A stack of four layers of electrons

Fermions with the Coulomb interaction fill parallel planes, each with density 1/(πr_s²) and a neutralizing background in that plane, with no tunnelling. In Hartree units, we bound the ground-state energy per particle, ε, for d = 0.3, 1 and 2.

Layer | Height z | Charge | r_s | Flavours | Principal masses
1 | 0 | −1 | 0.8 | 6 | 0.5
2 | d | −1 | 1.5 | 4 | 5, 10
3 | 2d | −1 | 0.8 | 2 | 1, 5
4 | 3d | −1 | 0.8 | 2 | 2, 8

Bounds on ε are rounded outwards (lower ones down, upper ones up). Gaps and the trial's gain come from the printed numbers.

A layer with ν flavours has kinetic energy at least t = 1/(ν m r_s²), and its Fermi sea has the exchange energy −8/(3π√ν r_s), with m the masses' geometric mean and exchange reduced by the ellipse. From above, each layer is independently a sea, a polarized sea or a crystal (a polarized determinant of Gaussians on a triangular lattice). Let x be its share of the particles.

Layer | Share x | t | Exchange | Best state | Kinetic | Potential
1 | 225/739 | 0.52083 | −0.433 | sea | 0.5208 | −0.4332
2 | 64/739 | 0.01571 | −0.281 | crystal | 0.1154 | −0.6495
3 | 225/739 | 0.34939 | −0.721 | sea | 0.3494 | −0.7210
4 | 225/739 | 0.19531 | −0.728 | polarized | 0.3906 | −1.0300
So Σxt = 0.32578 and ε ≤ −0.327.

From below (Onsager, Lieb–Narnhofer), smear each charge of layer i, and its background, over a ball of radius Rᵢ, and let zᵢⱼ be the layers' distances. By Newton's theorem that can only lower repulsion. The smeared energy is positive, once the self-energies 3x/(5R) are added. A sheet's potential is −2πn|z|, so unsmearing the backgrounds costs xᵢ⟨|zᵢⱼ + h − h′| − zᵢⱼ⟩/r_s,j² for each ordered pair of layers, h and h′ being heights in their balls. Within a layer that's 18xR/(35r_s²). For hollow shells 3/5 and 18/35 become 1/2 and 2/3.

d = 0.3 | 1 | 2 | 3 | 4
R | 0.68 | 0.6 | 0.58 | 0.62
R/r_s | 0.85 | 0.40 | 0.73 | 0.78
self-energy | 0.26865 | 0.08660 | 0.31496 | 0.29464
own background | 0.16637 | 0.01188 | 0.14190 | 0.15169
The overlap 3–4 (0.58 + 0.62 > 0.3) costs 0.09011, 1–2 (0.68 + 0.6 > 0.3) costs 0.02996, 2–3 (0.6 + 0.58 > 0.3) costs 0.02457, 1–3 (0.68 + 0.58 > 0.6) costs 0.01939, 2–4 (0.6 + 0.62 > 0.6) costs 0.00461 and 1–4 (0.68 + 0.62 > 0.9) costs 0.00165. So ε ≥ 0.32578 − 0.96485 − 0.47184 − 0.17029, which certifies −1.282.

d = 1 | 1 | 2 | 3 | 4
R | 0.84 | 1.01 | 0.8 | 0.82
R/r_s | 1.1 | 0.67 | 1.0 | 1.0
self-energy | 0.21748 | 0.05145 | 0.22835 | 0.22278
own background | 0.20551 | 0.01999 | 0.19573 | 0.20062
The overlap 3–4 (0.8 + 0.82 > 1) costs 0.00576, 1–2 (0.84 + 1.01 > 1) costs 0.00445 and 2–3 (1.01 + 0.8 > 1) costs 0.00389. So ε ≥ 0.32578 − 0.72006 − 0.62185 − 0.01410, which certifies −1.031.

d = 2 | 1 | 2 | 3 | 4
R | 0.86 | 1.57 | 0.86 | 0.86
R/r_s | 1.1 | 1.0 | 1.1 | 1.1
self-energy | 0.21242 | 0.03310 | 0.21242 | 0.21242
own background | 0.21041 | 0.03108 | 0.21041 | 0.21041
The overlap 1–2 (0.86 + 1.57 > 2) costs 0.00007 and 2–3 (1.57 + 0.86 > 2) costs 0.00007. So ε ≥ 0.32578 − 0.67036 − 0.66231 − 0.00014, which certifies −1.008.

ε ≥ | d = 0.3 | d = 1 | d = 2
equal shells | −1.360 (R = 0.49) | −1.087 (R = 0.67) | −1.073 (R = 0.72)
unequal shells | −1.355 | −1.083 | −1.060
unequal balls | −1.282 | −1.031 | −1.008
best gap/0.653, the trial's gain over Σxt | 146% | 108% | 104%